The best order of 6 unequal parallel dipoles in a linear harmonic trap

6 classical particles move on the x axis: 1 of kind A (moment q = 1, trap energy 0.5x² + 0.1x), 1 of kind B (moment q = 1, trap energy 0.5x² − 0.1x), 3 of kind C (moment q = 2, trap energy x²) and 1 of kind D (moment q = 4, trap energy 2x² − 0.4x). A pair at distance r adds qq′/r³. Find the order in the ground state, and enclose its energy E₀.

Bounds, including the cost of other orders, are rounded outwards (lower ones down, upper ones up), and the closest rival's energy down and its slack up. Percentages come from the printed bounds.

In a fixed order each pair energy is convex in x′ − x, so it lies above its tangent at trial positions, a constant force 3qq′/r⁴. The particles then decouple. With G the net force on one from the others and the linear term, minimizing kx²/2 − Gx, where k = q, gives E ≥ E_trial − Σ (kx − G)²/(2k) for that whole order. Take ACCDCB at −3.19, −1.98, −0.8, 0.53, 1.93, 3.14. For each later particle, a row gives the distance, the pair energy and the force on that particle.
A₁ | 1.21, 1.1289, 2.799 | 2.39, 0.1465, 0.184 | 3.72, 0.0777, 0.063 | 5.12, 0.0149, 0.009 | 6.33, 0.0039, 0.002
C₂ | 1.18, 2.4345, 6.189 | 2.51, 0.5059, 0.605 | 3.91, 0.0669, 0.051 | 5.12, 0.0149, 0.009
C₃ | 1.33, 3.4004, 7.67 | 2.73, 0.1966, 0.216 | 3.94, 0.0327, 0.025
D₄ | 1.4, 2.9155, 6.247 | 2.61, 0.225, 0.259
C₅ | 1.21, 1.1289, 2.799
particle | G | kx | slack
A₁ | −3.157 | −3.19 | 0.00054
C₂ | −4.055 | −3.96 | 0.0023
C₃ | −1.538 | −1.6 | 0.00096
D₄ | 2.232 | 2.12 | 0.0016
C₅ | 3.724 | 3.86 | 0.0046
B₆ | 3.194 | 3.14 | 0.0015
The rows' pair energies sum to 1.3719 + 3.0222 + 3.6297 + 3.1405 + 1.1289, and the trap adds 18.0200. The minimum for ACCDCB is therefore in [30.301, 30.314].

trial for ACCDCB | lower | upper | gap/E₀
equal spacing 1.3 from −3.35, matched to the equilibrium | 25.0 | 30.7 | 19%
equilibrium rounded to 0.1 | 29.84 | 30.34 | 1.6%
equilibrium rounded to 0.01 | 30.301 | 30.314 | 0.043%
equilibrium rounded to 0.001 | 30.31259 | 30.31278 | 0.00063%

The closest rival, ACDCCB, taken at −3.08, −1.86, −0.46, 0.86, 2.04, 3.24, has the unbalanced forces −0.019, −0.099, 0.158, 0.053, −0.109, 0.015, so it can't go below its energy less its slack, 30.709 − 0.010 = 30.699. Certifying all 120 orders at their equilibria, in interval arithmetic, took 0.1 s. The table has the lowest 14 and the highest two.
rank | order | spacings | E, at least
1 | ACCDCB | 1.21, 1.18, 1.33, 1.40, 1.22 | 30.31276
2 | ACDCCB | 1.22, 1.41, 1.32, 1.18, 1.20 | 30.709
3 | ACCCDB | 1.20, 1.17, 1.12, 1.33, 1.45 | 31.186
4 | ACCDBC | 1.20, 1.18, 1.32, 1.19, 1.07 | 31.46
5 | BCCDCA | 1.19, 1.18, 1.32, 1.39, 1.20 | 31.57
6 | CACDCB | 1.06, 1.00, 1.32, 1.39, 1.21 | 31.59
7 | ABCDCC | 1.02, 1.06, 1.34, 1.34, 1.26 | 31.62
8 | CCDCAB | 1.27, 1.35, 1.33, 1.05, 1.01 | 31.66
9 | CCCDAB | 1.25, 1.14, 1.32, 1.26, 1.03 | 31.74
10 | BACDCC | 1.00, 1.06, 1.34, 1.34, 1.26 | 31.82
11 | CADCCB | 1.08, 1.20, 1.31, 1.17, 1.20 | 31.83
12 | CCDCBA | 1.27, 1.35, 1.33, 1.05, 1.00 | 31.86
13 | CCCDBA | 1.25, 1.14, 1.32, 1.26, 1.01 | 31.94
14 | ABCCDC | 1.01, 1.04, 1.13, 1.32, 1.49 | 31.95
119 | DCABCC | 1.31, 0.91, 0.78, 0.93, 1.21 | 38.36
120 | DCBACC | 1.31, 0.91, 0.77, 0.93, 1.21 | 38.51
The first equilibrium's energy is at most 30.31277. So 30.31276 ≤ E₀ ≤ 30.31277, and the ground state is ACCDCB. Any other order costs at least 0.39 more, about 1.3% of E₀.